Conserved strings in an Ising model with transverse fields on some sites on a tree of five sites

Each site has a spin ½ with Pauli matrices X, Y, Z, and a string is a product of these. Find the lowest eigenvalue E₀, and the next, of
  (a) H = −3Z₁Z₂ − 3Z₂Z₃ − 3Z₂Z₄ − 3Z₄Z₅ − 4X₄
  (b) H = −Z₁Z₂ − Z₂Z₃ − Z₂Z₄ − Z₄Z₅ − 2X₁
  (c) H = −Z₁Z₂ − Z₂Z₃ − Z₂Z₄ − 2Z₄Z₅ − X₄
  (d) H = Z₁Z₂ + Z₂Z₃ + Z₂Z₄ − Z₄Z₅ − 3X₃

Lower bounds are rounded down. Percentages come from the rounded numbers as printed.

(a) A sum Σ aP of mutually anticommuting strings squares to Σ a², so it is at least −√(Σ a²). Splitting the terms into such groups,
  −4X₄ − 3Z₂Z₄ ≥ −√(16 + 9) = −5
  −3Z₁Z₂ − 3Z₂Z₃ − 3Z₄Z₅ ≥ −9 (term by term)
and E₀ ≥ −14.

The independent strings q₁ = Z₁Z₂, q₂ = Z₂Z₃ and q₃ = Z₂Z₅ commute with each other and with every term, so each can be set to ±1. Since Z₄Z₅ = q₃·Z₂Z₄, Z₁Z₂ = q₁, Z₂Z₃ = q₂,
  H = −3q₁ − 3q₂ + (−3 − 3q₃)Z₂Z₄ − 4X₄.
Here Z₂Z₄ and X₄ anticommute. In a sector their sum is traceless, and gives a square root with either sign.

Each row is a sector. Its lowest level is the constant, if any, minus the length of each vector of coefficients.
q₁ q₂ q₃ | constant | coefficients of Z₂Z₄, X₄ | lowest level
+ + + | −6 | (−6, −4) | −6 − 2√13 ≈ −13.211
+ + − | −6 | (0, −4) | −10
+ − + | 0 | (−6, −4) | −2√13 ≈ −7.211
+ − − | 0 | (0, −4) | −4
− + + | 0 | (−6, −4) | −2√13 ≈ −7.211
− + − | 0 | (0, −4) | −4
− − + | 6 | (−6, −4) | 6 − 2√13 ≈ −1.211
− − − | 6 | (0, −4) | 2

Each choice of the q's and of the roots' signs holds two states. So E₀ = −6 − 2√13 ≈ −13.2111, with two states. The next level is −10, and the gap is −4 + 2√13 ≈ 3.2111. The first bound was 6.0% too low.

(b) Grouping the terms,
  −2X₁ − Z₁Z₂ ≥ −√(4 + 1) = −√5
  −Z₂Z₃ − Z₂Z₄ − Z₄Z₅ ≥ −3 (term by term)
and E₀ ≥ −3 − √5 ≥ −5.2361.

The independent strings q₁ = Z₂Z₃, q₂ = Z₂Z₄ and q₃ = Z₄Z₅ commute with each other and with every term, so each can be set to ±1. Since Z₂Z₃ = q₁, Z₂Z₄ = q₂, Z₄Z₅ = q₃,
  H = −q₁ − q₂ − q₃ − Z₁Z₂ − 2X₁.
Here Z₁Z₂ and X₁ anticommute. In a sector their sum is traceless, and gives a square root with either sign.

q₁ q₂ q₃ | constant | coefficients of Z₁Z₂, X₁ | lowest level
+ + + | −3 | (−1, −2) | −3 − √5 ≈ −5.236
+ + − | −1 | (−1, −2) | −1 − √5 ≈ −3.236
+ − + | −1 | (−1, −2) | −1 − √5 ≈ −3.236
+ − − | 1 | (−1, −2) | 1 − √5 ≈ −1.236
− + + | −1 | (−1, −2) | −1 − √5 ≈ −3.236
− + − | 1 | (−1, −2) | 1 − √5 ≈ −1.236
− − + | 1 | (−1, −2) | 1 − √5 ≈ −1.236
− − − | 3 | (−1, −2) | 3 − √5 ≈ 0.764

Each choice of the q's and of the roots' signs holds two states. So E₀ = −3 − √5 ≈ −5.2361, with two states. The next level is −1 − √5, and the gap is 2. The first bound was already exact.

(c) Grouping the terms,
  −X₄ − 2Z₄Z₅ ≥ −√(1 + 4) = −√5
  −Z₁Z₂ − Z₂Z₃ − Z₂Z₄ ≥ −3 (term by term)
and E₀ ≥ −3 − √5 ≥ −5.2361.

The independent strings q₁ = Z₁Z₂, q₂ = Z₂Z₃ and q₃ = Z₂Z₅ commute with each other and with every term, so each can be set to ±1. Since Z₄Z₅ = q₃·Z₂Z₄, Z₁Z₂ = q₁, Z₂Z₃ = q₂,
  H = −q₁ − q₂ + (−1 − 2q₃)Z₂Z₄ − X₄.
Here Z₂Z₄ and X₄ anticommute. In a sector their sum is traceless, and gives a square root with either sign.

q₁ q₂ q₃ | constant | coefficients of Z₂Z₄, X₄ | lowest level
+ + + | −2 | (−3, −1) | −2 − √10 ≈ −5.162
+ + − | −2 | (1, −1) | −2 − √2 ≈ −3.414
+ − + | 0 | (−3, −1) | −√10 ≈ −3.162
+ − − | 0 | (1, −1) | −√2 ≈ −1.414
− + + | 0 | (−3, −1) | −√10 ≈ −3.162
− + − | 0 | (1, −1) | −√2 ≈ −1.414
− − + | 2 | (−3, −1) | 2 − √10 ≈ −1.162
− − − | 2 | (1, −1) | 2 − √2 ≈ 0.586

Each choice of the q's and of the roots' signs holds two states. So E₀ = −2 − √10 ≈ −5.1623, with two states. The next level is −2 − √2, and the gap is −√2 + √10 ≈ 1.7481. The first bound was 1.4% too low.

(d) Grouping the terms,
  −3X₃ + Z₂Z₃ ≥ −√(9 + 1) = −√10
  Z₁Z₂ + Z₂Z₄ − Z₄Z₅ ≥ −3 (term by term)
and E₀ ≥ −3 − √10 ≥ −6.1623.

The independent strings q₁ = Z₁Z₂, q₂ = Z₂Z₄ and q₃ = Z₄Z₅ commute with each other and with every term, so each can be set to ±1. Since Z₁Z₂ = q₁, Z₂Z₄ = q₂, Z₄Z₅ = q₃,
  H = q₁ + q₂ − q₃ + Z₂Z₃ − 3X₃.
Here Z₂Z₃ and X₃ anticommute. In a sector their sum is traceless, and gives a square root with either sign.

q₁ q₂ q₃ | constant | coefficients of Z₂Z₃, X₃ | lowest level
+ + + | 1 | (1, −3) | 1 − √10 ≈ −2.162
+ + − | 3 | (1, −3) | 3 − √10 ≈ −0.162
+ − + | −1 | (1, −3) | −1 − √10 ≈ −4.162
+ − − | 1 | (1, −3) | 1 − √10 ≈ −2.162
− + + | −1 | (1, −3) | −1 − √10 ≈ −4.162
− + − | 1 | (1, −3) | 1 − √10 ≈ −2.162
− − + | −3 | (1, −3) | −3 − √10 ≈ −6.162
− − − | −1 | (1, −3) | −1 − √10 ≈ −4.162

Each choice of the q's and of the roots' signs holds two states. So E₀ = −3 − √10 ≈ −6.1623, with two states. The next level is −1 − √10, and the gap is 2. The first bound was already exact.